How low can the lattice energy of rigid-ion Ce₂P₂S be, over all crystal structures?

Ions are modelled as classical hard spheres with central point charges: Ce⁴⁺ of radius 0.95 Å, P³⁻ of radius 2.1 Å and S²⁻ of radius 1.85 Å. Two ions that don't overlap have the energy Z_i Z_j/r, with r in Å, so the unit is e²/(4πε₀ Å), about 14.4 eV. The radii only define a model, which needn't reproduce a real compound. Bound E₀, the infimum of the Ewald energy per formula unit over all periodic arrangements with the composition Ce₂P₂S, at any density and with any cell.

Bounds are rounded outwards (lower ones down, upper ones up). Gaps come from the printed bounds.

Onsager spreads each charge over its ion's surface. By Newton's theorem no pair energy changes, and the total with the self-energies Z²/(2R) is a nonnegative field energy. So E₀ ≥ −(32/0.95 + 18/2.1 + 4/1.85)/2 ≈ −(33.6842 + 8.5714 + 2.1622)/2 ≥ −22.21. Shells of like sign may overlap, since that only lowers their repulsion. So the cations' shells can grow by δ if the anions' shrink by δ. The best δ solves 32/(0.95 + δ)² = 18/(2.1 − δ)² + 4/(1.85 − δ)², and δ = 0.69 gives E₀ ≥ −(32/1.64 + 18/1.41 + 4/1.16)/2 ≈ −(19.5122 + 12.766 + 3.4483)/2 ≥ −17.87.

The contact distances are Ce–Ce 1.9, Ce–P 3.05, Ce–S 2.8, P–P 4.2, P–S 3.95, S–S 3.7, and the radius ratios are 0.45 and 0.51. Each structure type (or its antitype) below has its free parameters tuned within a range and is shrunk until ions touch. Only the nearest shells are listed.
type | P around Ce | S around Ce | touching, to 0.5% | volume (Å³) | E, at most
La₂O₂S (c/a = 1.65) | 3 at 3.05, 1 at 3.37 | 3 at 3.85, 3 at 6.49 | Ce–P, P–P | 203 | −13.99
The first is P-3m1 with a = 5.226 and c/a = 1.645, Ce at (1/3, 2/3, 0.278), P at (1/3, 2/3, 0.67), S at (0, 0, 0).
The La₂O₂S type lies 3.88 above the better smearing bound. No shells overlap in it, so all of that is field energy.

More generally, replace each pair energy by a smooth h_ij(r) that is no larger beyond contact. If the matrix of Fourier transforms ĥ_ij(k) is positive semidefinite, the sum of h over all pairs and self-pairs is a sum of squares over k, so E₀ ≥ −[2h_CeCe(0) + 2h_PP(0) + h_SS(0)]/2. A semidefinite program takes h_ij as a Gaussian-smoothed pair energy plus a polynomial in r² times a Gaussian, and interval arithmetic verifies it. Its dual is the relaxed optimum, a set of neighbour shells (uncertified, and counted only above 0.02 neighbours) that no crystal need have. Gaps are relative to the best lattice energy found.
method | P touching Ce | S touching Ce | h_CeCe(0), h_PP(0), h_SS(0) | lower bound | gap | seconds (per Gaussian width)
ionic radii | – | – | 16.842, 4.286, 2.162 | −22.21 | 59% | –
shifted radii | – | – | 9.756, 6.383, 3.448 | −17.87 | 28% | –
degree 3 | 5.54 | 2.25 | 7.817, 6.356, 3.567 | −15.96 | 14% | 0.97
degree 7 | 4.98 | 1.83 | 7.500, 6.291, 3.383 | −15.49 | 11% | 1.1
degree 15 | 4.83 | 1.8 | 7.440, 6.280, 3.394 | −15.42 | 10% | 2.4
degree 23 | 4.82 | 1.8 | 7.437, 6.281, 3.395 | −15.42 | 10% | 3.6
So −15.42 ≤ E₀ ≤ −13.99.

nearest shells | relaxed optimum | La₂O₂S type
Ce around Ce | 12.9 at 4.69, 0.87 at 5.84 | 3 at 4.87, 6 at 5.23
P around Ce | 4.82 at 3.05, 7.76 at 5.29 | 3 at 3.05, 1 at 3.37
S around Ce | 1.8 at 2.80, 3.23 at 5.01 | 3 at 3.85, 3 at 6.49
P around P | 8.24 at 4.20, 10 at 6.23 | 3 at 4.20, 6 at 5.23
S around P | 4.82 at 3.95, 1.47 at 5.96 | 3 at 4.14, 3 at 6.50
S around S | 0.13 at 3.70, 6.52 at 5.69 | 6 at 5.23, 2 at 8.60
Without the hard cores between like charges, the bound falls to −15.96, and the optimum has P–P pairs at 3.74, P–S pairs at 3.38 and S–S pairs at 3.02.